Seven quantum particles joined as a network of 7 bonds: bounds from springs

Seven distinguishable particles of mass 1 move in the three-dimensional continuum at zero total momentum. They are bonded along 14, 15, 23, 24, 25, 36, 37, and H = Σpᵢ²/2mᵢ + Σ_bonds v(r), with ħ = 1. Bound the ground-state energy E for v = −1/r and v = r^(3/2).

Bounds are rounded outwards (lower ones down, upper ones up), and the constants in their formulas in the safe direction. Percentages come from the printed numbers.

If the kinetic energy is at least Σap², with each p conjugate to its bond, then E is at least the sum of the lowest levels e(a) of ap² + v. The naive split divides each particle's 1/2m equally among its bonds. Any springs kr²/2 on the bonds give a split that wastes nothing: if their ground state has ⟨r²⟩ = (3/2)D on a bond, then a = kD²/2 and p = Σₗ⟨rₗ·r⟩pₗ/⟨r²⟩ (optimized Hall–Post). In the tables D, a and e are rounded down in turn, and sums count each bond of a row. For k = 1 the normal modes' z = ω² solve (z − 1)(z − 2)(z⁴ − 11z³ + 40z² − 52z + 14) = 0, and are 0.359, 1, 2, 2.28, 3.59, 4.78, so Σω = ΣD ≈ 8.60.
bonds | naive a | D | a
14, 15 | 1/4 + 1/4 = 1/2 | 1.205013 | 0.726028
23 | 1/6 + 1/6 = 1/3 | 1.210893 | 0.733130
24, 25 | 1/6 + 1/4 = 5/12 | 1.163743 | 0.677148
36, 37 | 1/6 + 1/2 = 2/3 | 1.326703 | 0.880070

For v = −1/r, scaling gives e(a) = −0.25/a. The best springs obey k ∝ 1/D^(3/2), solved by iteration (0.05 s) and rounded.
bond | naive e | e at k = 1 | tuned k | D | a | e
14 (×2) | −0.5000 | −0.3444 | 0.91 | 1.2538 | 0.7152 | −0.3496
23 | −0.7500 | −0.3411 | 0.81 | 1.3561 | 0.7447 | −0.3358
24 (×2) | −0.6000 | −0.3692 | 1 | 1.1787 | 0.6946 | −0.3600
36 (×2) | −0.3750 | −0.2841 | 0.52 | 1.8220 | 0.8631 | −0.2897
Summing over bonds gives E ≥ −3.7000 (naive), −2.3365 (k = 1) and −2.3344 (tuned k). Parabolas α + 0.0328 kr²/2 that touch v lie above it, so envelope theory gives Σα + (3/2)Σω ≤ −3.1107 + 11.4494 × √0.0328, and E ≤ −1.0371. A Gaussian with variances sD has ⟨H⟩ ≤ 2.8624/s − 4.7622/√s, so E ≤ −1.9807 at s = 1.45. Write it as exp(−ρ²/4s). Any function of this hyperradius ρ sees at most −0.63609∇² − 19.348/ρ in 18 dimensions, the operator that reproduces those terms, so E ≤ −2.0363.
Thus −2.3344 ≤ E ≤ −2.0363. Relative to the best upper bound, the three splits fall short by 82%, 15% and 15%, and the envelope misses by 49%. Tuning the springs closes under 1% of the gap left at k = 1.

For v = r^(3/2), scaling gives e(a) ≥ 2.70809 a^(3/7). The best springs obey k ∝ 1/D^(1/4), solved by iteration (0.06 s) and rounded.
bond | naive e | e at k = 1 | tuned k | D | a | e
14 (×2) | 2.012 | 2.360867 | 0.99 | 1.210118 | 0.724870 | 2.359253
23 | 1.691 | 2.370737 | 0.99 | 1.217927 | 0.734256 | 2.372297
24 (×2) | 1.860 | 2.291389 | 1 | 1.165030 | 0.678647 | 2.293562
36 (×2) | 2.276 | 2.563803 | 0.96 | 1.353244 | 0.879009 | 2.562478
Summing over bonds gives E ≥ 13.987 (naive), 16.802855 (k = 1) and 16.802883 (tuned k). Parabolas α + 1.36 kr²/2 that touch v lie above it, so envelope theory gives Σα + (3/2)Σω ≤ 2.467 + 12.796 × √1.36, and E ≤ 17.390. A Gaussian with variances sD has ⟨H⟩ ≤ 3.19878/s + 17.6718 s^(3/4), so E ≤ 16.817 at s = 0.444. Functions of its hyperradius see at most −0.710840∇² + 2.04319 ρ^(3/2) in 18 dimensions, so E ≤ 16.814.
Thus 16.802883 ≤ E ≤ 16.814. Relative to the best upper bound, the three splits fall short by 17%, 0.066% and 0.066%, and the envelope misses by 3.4%. Tuning the springs closes under 1% of the gap left at k = 1.